Ground state of a quantum graph with one independent loop and four Dirichlet ends

The wires are AC, CD, DE, DG, GH, EO of length 1; AB, CF, EH, AO, GO, HO of length 2. On each, the Hamiltonian is −d²/dx². At an end marked O, ψ = 0. At the vertices A to H, ψ is continuous and its outgoing slopes add up to zero. Bound the lowest level λ₁.

Bounds are rounded outwards (lower ones down, upper ones up), and the tabulated energies are rounded up. Gaps come from the printed bounds.

The total length is 18, and cutting AB or CF would isolate a part from O, so rearrangement onto an interval with one free end gives λ₁ ≥ π²/1296 ≥ 0.00761.

The torsion function w solves −w″ = 1. Its vertex values, named after the vertices, obey Σ(own − neighbour's)/ℓ = Σℓ/2, summed over a vertex's wires, of lengths ℓ:

4A − B − 2C = 5
−A + B = 2
−2A + 5C − 2D − F = 4
−2C + 6D − 2E − 2G = 3
−2D + 5E − H = 4
−C + F = 2
−2D + 5G − 2H = 4
−E − 2G + 4H = 5

So (A, B, C, D, E, F, G, H) = (564, 696, 615, 468, 310, 747, 380, 350)/66.

wire | ℓ | w, with x from the first end | maximum | ∫w | ∫w²
AB | 2 | 94/11 + 2x − x²/2 | 116/11 at B | 652/33 | 195.9
AC | 1 | 94/11 + 14x/11 − x²/2 | 205/22 at C | 9.02 | 81.3
CD | 1 | 205/22 − 19x/11 − x²/2 | 205/22 at C | 8.29 | 69.1
CF | 2 | 205/22 + 2x − x²/2 | 249/22 at F | 703/33 | 227.6
DE | 1 | 78/11 − 125x/66 − x²/2 | 78/11 at D | 263/44 | 36.2
DG | 1 | 78/11 − 5x/6 − x²/2 | 78/11 at D | 6.51 | 42.5
EH | 2 | 155/33 + 43x/33 − x²/2 | 5.546 at x = 43/33 | 32/3 | 57.0
GH | 1 | 190/33 + x/22 − x²/2 | 5.759 at x = 1/22 | 247/44 | 31.5
AO | 2 | 94/11 − 36x/11 − x²/2 | 94/11 at A | 304/33 | 54.6
EO | 1 | 155/33 − 277x/66 − x²/2 | 155/33 at E | 107/44 | 7.8
GO | 2 | 190/33 − 62x/33 − x²/2 | 190/33 at G | 212/33 | 26.2
HO | 2 | 175/33 − 109x/66 − x²/2 | 175/33 at H | 197/33 | 22.6

For a positive function, the least value of −w″/w is a lower bound (Barta), so λ₁ ≥ 1/max w ≥ 0.08835. As a trial state, w gives λ₁ ≤ ∫w/∫w² ≈ 111.2/852.3, at most 0.1305.

Grounding one more vertex (ψ = 0 there) gives a lowest level of at most λ₂. The new torsion function peaks at 5.582 for A, 8.655 for B, 13/3 for C, 7 for D, 9.054 for E, 7.694 for F, 8.806 for G and 9.672 for H. With C grounded it has A = 7/3, B = 13/3, D = 229/98, E = 355/147, F = 2, G = 65/21, H = 500/147 and peaks at B, so Barta gives λ₂ ≥ 0.230.

With more digits, the energy of w is 111.17/852.33 ≈ 0.1304, and its variance is 18/852.33 − 0.1304² ≈ 0.00411. Temple's bound is 0.1304 − 0.00411/(0.23 − 0.1304), so λ₁ ≥ 0.0891, above Barta's 0.08835. Each further step solves −v″ = w and replaces w by v. The table gives its energy and variance, and Temple's bound both with λ₂ ≥ 0.23 and with λ₂ ≥ 0.343, which an exact count of levels proves.

step | upper | variance | lower, with 0.23 | with 0.343 | smaller gap/upper | time so far
1 | 0.1305 | 0.00411 | 0.0891 | 0.1111 | 15% | <1 ms
2 | 0.123923 | 0.000188 | 0.12215 | 0.12306 | 0.70% | 2 ms
3 | 0.1232563 | 2.07×10⁻⁵ | 0.123062 | 0.123162 | 0.077% | 3 ms
4 | 0.1231796 | 2.42×10⁻⁶ | 0.123156 | 0.123168 | 0.0094% | 5 ms